Ising model on the square lattice of alternating rows, with J₁, J₁′, J₁″, J₃″ and h

The infinite square lattice of alternating rows consists of the integer points (x, y), of type A for even y and B for odd y, with metric R² = x² + y². Each site has a spin σ = ±1, and H = Σ J σᵢσⱼ − Σ h σᵢ, counting each pair once, with couplings labelled by symmetry class.

class | R² | example | pairs per site
1 | 1 | (0,0) to (0,1), A–B | 1
1′ | 1 | (0,0) to (1,0), A–A | 1/2
1″ | 1 | (0,1) to (1,1), B–B | 1/2
3″ | 4 | (0,−1) to (0,1), B–B, ends share 1 class-1 neighbour | 1/2

Bound the ground-state energy per site, E₀, for (J₁, J₁′, J₁″, J₃″, h) = (3, 2, 3, 2, 8), (6, 2, −1, 2, 8), (5, 4, 1, −1, 13) and (−3, 2, 3, −1, 1).

With spatial averages M = ⟨σ⟩ and C = ⟨σᵢσⱼ⟩, the energy per site is E = J₁C₁ + (1/2)J₁′C₁′ + (1/2)J₁″C₁″ + (1/2)J₃″C₃″ − (1/2)hM_A − (1/2)hM_B. An inequality that holds in every state of a small cluster can be averaged over all the cluster's symmetry images. That makes it a linear constraint on these moments in any configuration, periodic or not. Below, a, b, c, … are the values on a cluster's sites, in order, and brackets give the classes of their pairs. Each step adds a constraint that the last optimum violates, and minimizes E again. The steps were picked from a wider search, with the final certificate known.

For (3, 2, 3, 2, 8), E = −4M_A − 4M_B + 3C₁ + C₁′ + (3/2)C₁″ + C₃″. Term by term, E ≥ −29/2 at the moments (M_A, M_B, C₁, C₁′, C₁″, C₃″) = (1, 1, −1, −1, −1, −1).
On the pair a (0,0), b (0,1) [types AB; in class 1], L₁ = ⟨(1−a)(1−b)⟩ = 1 − M_A − M_B + C₁ ≥ 0. It was −2 at the last optimum; now linear programming gives E ≥ −17/2 at (1, 1, 1, −1, −1, −1).
On (0,0), (1,0) [types AA; in class 1′], L₂ = ⟨(1−a)(1−b)⟩ = 1 − 2M_A + C₁′ ≥ 0. It was −2; now E ≥ −15/2 at (0, 1, 0, −1, −1, −1).
On (0,1), (1,1) [types BB; in class 1″], L₃ = ⟨(1−a)(1−b)⟩ = 1 − 2M_B + C₁″ ≥ 0. It was −2; now E ≥ −13/2 at (0, 0, −1, −1, −1, −1).
On the straight row a (0,−1), b (0,0), c (0,1) [types BAB; ab, bc in class 1; ac in 3″], ⟨(a+b+c)²⟩ = 3 + 4C₁ + 2C₃″ ≥ 1, as the sum is odd, so L₄ = 1 + 2C₁ + C₃″ ≥ 0. It was −2; now E ≥ −11/2 at (1, 0, 0, 1, −1, −1).
The certificate is E + 11/2 = 2L₁ + L₂ + L₃ + (1/2)L₄ + (1/2)(1 + C₁″) + (1/2)(1 + C₃″), in which no term is negative. From above, a search of periodic cells suggests σ = −1 only where 2x + y ≡ 1 mod 4 (4-site cell). Per cell 2 of 4, 0 of 2, 2 of 2 and 2 of 2 pairs are antiparallel, which matches the optimum, so E₀ = −11/2.
Relative to the ordering energy (a uniformly random configuration’s energy minus this one’s), 11/2, the gap went 164%, 55%, 36%, 18%, 0, and dropping one constraint reopens it to 36% (L₁), 36% (L₂), 36% (L₃) or 18% (L₄). For general couplings the multipliers are (h − 2J₁′)/2 on L₁, J₁′/2 on L₂, J₁′/2 on L₃, (2J₁ + 2J₁′ − h)/4 on L₄, (J₁″ − J₁′)/2 on (1 + C₁″) and (2J₃″ + h − 2J₁ − 2J₁′)/4 on (1 + C₃″). Varying J₁′ alone, the proof holds for 1 ≤ J₁′ ≤ 3. Above 3 the structure is beaten by σ = −1 only where 4x + y ≡ 0, 2, 5 mod 8 (8-site cell), with moments (0, 1/2, −1/2, −1, 0, 0).

For (6, 2, −1, 2, 8), E = −4M_A − 4M_B + 6C₁ + C₁′ − (1/2)C₁″ + C₃″. With L₁ to L₄, E ≥ −13/2 at (0, 1, 0, −1, 1, −1).
On (0,−1), (0,1) [types BB; in class 3″], L₅ = ⟨(1−a)(1−b)⟩ = 1 − 2M_B + C₃″ ≥ 0. It was −2, but (0, 1/2, −1/2, −1, 1, 0) still reaches −13/2.
On the square a (1,0), b (0,0), c (0,1), d (1,1) [types AABB; bc, da in 1; ab in 1′; cd in 1″], one of a ≠ b, b ≠ c, c = d, d ≠ a must fail. Their failure rates obey (1 + C₁′)/2 + 2(1 + C₁)/2 + (1 − C₁″)/2 ≥ 1, or L₆ = 2 + 2C₁ + C₁′ − C₁″ ≥ 0. It was −1; now E ≥ −6 at (0, 1/2, −1/2, −1, 0, 0).
The certificate is E + 6 = (7/2)L₁ + (1/4)L₂ + (3/4)L₄ + (1/4)L₅ + (1/2)L₆ + (1/4)(1 + C₁′). Take σ = −1 only where 4x + y ≡ 0, 2, 5 mod 8 (8-site cell). Per cell 6 of 8, 4 of 4, 2 of 4 and 2 of 4 pairs are antiparallel, which matches the optimum, so E₀ = −6.
Relative to the ordering energy, 6, the gap went 8.3%, 8.3%, 0, and dropping one constraint reopens it to 108% (L₁), 8.3% (L₂), 25% (L₄), 8.3% (L₅) or 8.3% (L₆). As C₁″ = L₁ − (1/2)L₂ + (1/2)L₄ − (1/2)L₅ − L₆ + (3/2)(1 + C₁′), any configuration within ε of E₀ has −2ε ≤ C₁″ ≤ 6ε.

For (5, 4, 1, −1, 13), E = −(13/2)M_A − (13/2)M_B + 5C₁ + 2C₁′ + (1/2)C₁″ − (1/2)C₃″. With L₁ to L₆, E ≥ −17/2 at (0, 1, 0, −1, 1, 1).
The certificate is E + 17/2 = 5L₁ + (3/4)L₂ + (1/2)L₃ + (1/2)(1 − M_B) + (5/4)(1 + C₁′) + (1/2)(1 − C₃″). Take σ = −1 only where 2x + y ≡ 0 mod 4 (4-site cell). Per cell 2 of 4, 2 of 2, 0 of 2 and 0 of 2 pairs are antiparallel, which matches the optimum, so E₀ = −17/2.
Relative to the ordering energy, 17/2, dropping one constraint reopens the gap to 88% (L₁), 18% (L₂) or 12% (L₃). The simpler choice of σ = +1 everywhere has moments (1, 1, 1, 1, 1, 1), so the certificate's nonzero term is 1 + C₁′ = 2, and it lies (5/4)·2 = 5/2 above the lower bound.

For (−3, 2, 3, −1, 1), E = −(1/2)M_A − (1/2)M_B − 3C₁ + C₁′ + (3/2)C₁″ − (1/2)C₃″. With L₁ to L₆, E ≥ −6 at (0, 0, 1, −1, −1, 1).
The certificate is E + 6 = (1/4)L₂ + (1/4)L₃ + 3(1 − C₁) + (3/4)(1 + C₁′) + (5/4)(1 + C₁″) + (1/2)(1 − C₃″). Take σ = −1 only where x ≡ 0 mod 2 (4-site cell). Per cell 0 of 4, 2 of 2, 2 of 2 and 0 of 2 pairs are antiparallel, which matches the optimum, so E₀ = −6.
Relative to the ordering energy, 6, dropping one constraint reopens the gap to 8.3% (L₂) or 8.3% (L₃). For general couplings the multipliers are h/4 on L₂, h/4 on L₃, −J₁ on (1 − C₁), (2J₁′ − h)/4 on (1 + C₁′), (2J₁″ − h)/4 on (1 + C₁″) and −J₃″/2 on (1 − C₃″). Varying h alone, the proof holds for 0 ≤ h ≤ 4.

The searches whose results were kept took 0.4 s.